Infinite repulsion and resonating singlets on a graph of seven sites and ten bonds

N electrons, at most one to a site, have the one-particle Hamiltonian T for each spin. Enclose the lowest eigenvalue E₀ for
  (a) T = (−c₁†c₂ − c₁†c₃ + c₁†c₄ − c₂†c₃ − c₂†c₅ + c₂†c₆ − c₂†c₇ + c₅†c₆ − c₅†c₇ + c₆†c₇ + h.c.) − c₁†c₁ − 2c₂†c₂ + c₅†c₅ + c₆†c₆; N = 6
  (b) T = (−c₁†c₂ − c₁†c₃ − c₁†c₄ − c₂†c₃ − c₂†c₅ − c₂†c₆ − c₂†c₇ − c₅†c₆ − c₅†c₇ − c₆†c₇ + h.c.) − 2c₁†c₁ − 2c₂†c₂; N = 6
  (c) T = (−c₁†c₂ − c₁†c₃ − c₁†c₄ − c₂†c₃ − c₂†c₅ − c₂†c₆ − c₂†c₇ − c₅†c₆ − c₅†c₇ − c₆†c₇ + h.c.) − 2c₁†c₁ − 2c₂†c₂ + c₆†c₆ + c₇†c₇; N = 6
  (d) T = (−2c₁†c₂ − c₁†c₃ + c₁†c₄ − 2c₂†c₃ + 2c₂†c₅ − 4c₂†c₆ − 2c₂†c₇ + 2c₅†c₆ + c₅†c₇ − 2c₆†c₇ + h.c.) − 2c₁†c₁ − 14c₂†c₂ − 6c₆†c₆; N = 6

Bounds are rounded outwards (lower ones down, upper ones up). Percentages come from the rounded numbers as printed.

(a) Let P remove double occupancy, so that the Hamiltonian is H = PTP, summed over spins. For b = Σ vᵢcᵢ, the positive operator bPb†, summed over spins, acts as 2Σ vᵢ²(1 − nᵢ) minus the cross terms of b†b (Brandt and Giesekus). With b = c₁ + c₂ + c₃, c₁ − c₄, c₂ + c₅ − c₆ + c₇, the vᵢ² add to (2, 2, 1, 1, 1, 1, 1), and
  H = Σ bPb† − 18 + 3n₁ + 2n₂ + 2n₃ + 2n₄ + 3n₅ + 3n₆ + 2n₇.
Filling the six sites with the smallest coefficients gives E₀ ≥ −18 + 14 = −4.

Apply every b† of both spins to the vacuum, and then P. Each Pb† annihilates the result, since Pb†P = Pb† and b†² = 0. Up to a common factor, each b†↑b†↓ places one singlet (i,j) = (c†ᵢ↑c†ⱼ↓ + c†ⱼ↑c†ᵢ↓)/√2 with amplitude vᵢvⱼ. Two coverings of the same sites form loops together, and overlap by (−½)^(N/2 − loops). Each row collects the coverings with the same empty sites:
empty sites | state | squared norm
5 | (1,4)(2,3)(6,7) | 1
6 | −(1,4)(2,3)(5,7) | 1
7 | (1,4)(2,3)(5,6) | 1
The squares vanish on this state. Its energy is the rest of H with every nᵢ = 1, less the empty sites' coefficients averaged by these norms: ⟨H⟩ = −1 − (2·3 + 2)/3 = −11/3 ≤ −3.6666.

Hence −4 ≤ E₀ ≤ −3.6666, a gap of 20% of the trial energy's depth below the best single configuration (at −2). Numerically (uncertified) E₀ ≈ −3.7529, so the lower bound has 74% of the slack.

(b) With b = c₁ + c₂ + c₃, c₁ + c₄, c₂ + c₅ + c₆ + c₇, the vᵢ² add to (2, 2, 1, 1, 1, 1, 1), and
  H = Σ bPb† − 18 + 2n₁ + 2n₂ + 2n₃ + 2n₄ + 2n₅ + 2n₆ + 2n₇.
Filling the six sites with the smallest coefficients gives E₀ ≥ −18 + 12 = −6.

The projected product has the parts
empty sites | state | squared norm
5 | (1,4)(2,3)(6,7) | 1
6 | (1,4)(2,3)(5,7) | 1
7 | (1,4)(2,3)(5,6) | 1
This state is not zero, the squares vanish on it, and it leaves only the costliest sites empty. The bounds meet, so E₀ = −6.

(c) With b = c₁ + c₂ + c₃, c₁ + c₄, c₂ + c₅ + c₆ + c₇, the vᵢ² add to (2, 2, 1, 1, 1, 1, 1), and
  H = Σ bPb† − 18 + 2n₁ + 2n₂ + 2n₃ + 2n₄ + 2n₅ + 3n₆ + 3n₇.
Filling the six sites with the smallest coefficients gives E₀ ≥ −18 + 13 = −5.

The projected product has the parts
empty sites | state | squared norm
5 | (1,4)(2,3)(6,7) | 1
6 | (1,4)(2,3)(5,7) | 1
7 | (1,4)(2,3)(5,6) | 1
So ⟨H⟩ = −2 − (2 + 2·3)/3 = −14/3 ≤ −4.6666.

Hence −5 ≤ E₀ ≤ −4.6666, a gap of 20% of the trial energy's depth below the best single configuration (at −3). Numerically E₀ ≈ −4.7509, so the lower bound has 75% of the slack.

(d) With b = c₁ + 2c₂ + c₃, c₁ − c₄, 2c₂ − c₅ + 2c₆ + c₇, the vᵢ² add to (2, 8, 1, 1, 1, 4, 1), and
  H = Σ bPb† − 36 + 2n₁ + 2n₂ + 2n₃ + 2n₄ + 2n₅ + 2n₆ + 2n₇.
Filling the six sites with the smallest coefficients gives E₀ ≥ −36 + 12 = −24.

The projected product has the parts
empty sites | state | squared norm
5 | −4(1,4)(2,3)(6,7) | 16
6 | 2(1,4)(2,3)(5,7) | 4
7 | 4(1,4)(2,3)(5,6) | 16
This state is not zero, the squares vanish on it, and it leaves only the costliest sites empty. The bounds meet, so E₀ = −24.